An electron in a layer with an electric field and a magnetic field: Temple and Lehmann bounds

In effective atomic units, H = −½ d²/dz² + 0.02z + 0.03125z² acts in the 1D continuum region 0 < z < 6, with ψ = 0 on both walls. The electric force is 0.02, towards the left wall. A magnetic field B = 0.25 lies in the plane of the walls, and the momentum along them centres its parabola at z = 0. Enclose E, the lowest level.

Bounds, including intermediate ones, are rounded outwards (lower ones down, upper ones up). Gaps and percentages come from the printed numbers.

If E < ρ ≤ E₂, the second level, then (H − E)(H − ρ) ≥ 0. That gives Temple's E ≥ ⟨H⟩ − variance/(ρ − ⟨H⟩) whenever ⟨H⟩ < ρ. Since 0.02z + 0.03125z² ≥ 0, and the second level without it is at least 0.5483, E₂ ≥ 0.5483. For a higher floor, a polynomial with one node whose local energy Hψ/ψ is proved to exceed 0.976 shows that E₂ does too. Rounding down, take ρ = 0.97.

Put z = 6x and write ψ = f(x). On 0 < x < 1,
  Hf = [−25f″ + (216x + 2025x²)f]/1800.
The measure is dx, and f needs f(0) = 0 and f(1) = 0. The first three basis functions are
  f₁ = x − x²,  Hf₁ = 1/36 + (3/25)x² + (201/200)x³ − (9/8)x⁴
  f₂ = x² − x³,  Hf₂ = −1/36 + (1/12)x + (3/25)x³ + (201/200)x⁴ − (9/8)x⁵
  f₃ = x³ − x⁴,  Hf₃ = −(1/12)x + (1/6)x² + (3/25)x⁴ + (201/200)x⁵ − (9/8)x⁶
i, j | ⟨fᵢ, fⱼ⟩ | ⟨fᵢ, Hfⱼ⟩ | ⟨Hfᵢ, Hfⱼ⟩
1, 1 | 1/30 | 1639/94500 | 5088833/453600000
1, 2 | 1/60 | 15353/1512000 | 1460887/181440000
2, 2 | 1/105 | 1063/151200 | 1708901/249480000
1, 3 | 1/105 | 331/50400 | 1524541/249480000
2, 3 | 1/168 | 503/100800 | 996253/178200000
3, 3 | 1/252 | 877/231000 | 2426243/491400000

Alone, f₁ has ⟨H⟩ = 1639/3150 ≈ 0.5203 and variance 0.06583. Subtracting 0.06583/0.4497 ≈ 0.1464 gives E ≥ 0.373.
The 2×2 secular equation ε² − 1.53865ε + 0.474499 ≈ 0 has roots 0.42675 and 1.1120 (rounded up), so E ≤ 0.42675. Lehmann's vector, which maximizes the Temple bound, is near
  f = 2f₁ − f₂ = 2x − 3x² + x³,
  Hf = 1/12 − (1/12)x + (6/25)x² + (189/100)x³ − (651/200)x⁴ + (9/8)x⁵,
with ⟨H⟩ = 9019/19200 ≈ 0.4697 and variance 0.03552. Subtracting 0.03552/0.5003 ≈ 0.0710 gives E ≥ 0.3987.
The 3×3 secular equation ε³ − 3.40980ε² + 3.27080ε − 0.852439 ≈ 0 has roots 0.42663, 1.0155 and 1.9678 (rounded up), so E ≤ 0.42663. Lehmann's vector is near
  f = 2f₁ + f₂ − 2f₃ = 2x − x² − 3x³ + 2x⁴,
  Hf = 1/36 + (1/4)x − (7/75)x² + (213/100)x³ − (297/200)x⁴ − (627/200)x⁵ + (9/4)x⁶,
with ⟨H⟩ ≈ 0.47616 and variance 0.03190. Subtracting 0.03190/0.4938 ≈ 0.06460 gives E ≥ 0.4115.

More polynomials close the gap, which is given relative to Δ = E₂ − E ≈ 0.556:
functions | Ritz upper | Temple with Ritz's vector | Lehmann lower | gap/Δ | seconds
1 | 0.53 | 0.37 | 0.37 | 0.29 | 0.001
2 | 0.427 | 0.378 | 0.401 | 0.047 | 0.002
3 | 0.427 | 0.377 | 0.412 | 0.027 | 0.003
4 | 0.42102 | 0.41552 | 0.42020 | 0.0015 | 0.004
6 | 0.420583 | 0.420145 | 0.420483 | 1.8e-4 | 0.007
8 | 0.4205704 | 0.4205652 | 0.4205685 | 3.4e-6 | 0.01
11 | 0.42057026527 | 0.42057026339 | 0.42057026472 | 9.9e-10 | 0.02

The lower bound that each floor gives, with three functions:
floor | ρ | Lehmann
potential's minimum | 0.5483 | 0.2693
local energy | 0.976 | 0.4129
At ρ = 0.97, raising the lower bound from 0.412 to 0.42057026472 closes 57% of the 3-function gap.

The lowest level of H + gz is concave in g, with slope ⟨z⟩. Local-energy bounds put it above 0.4227415 at g = 0.001, above 0.4183960 at g = −0.001 and below 0.4205703 at g = 0. The two chords give 2.1712 ≤ ⟨z⟩ ≤ 2.1743.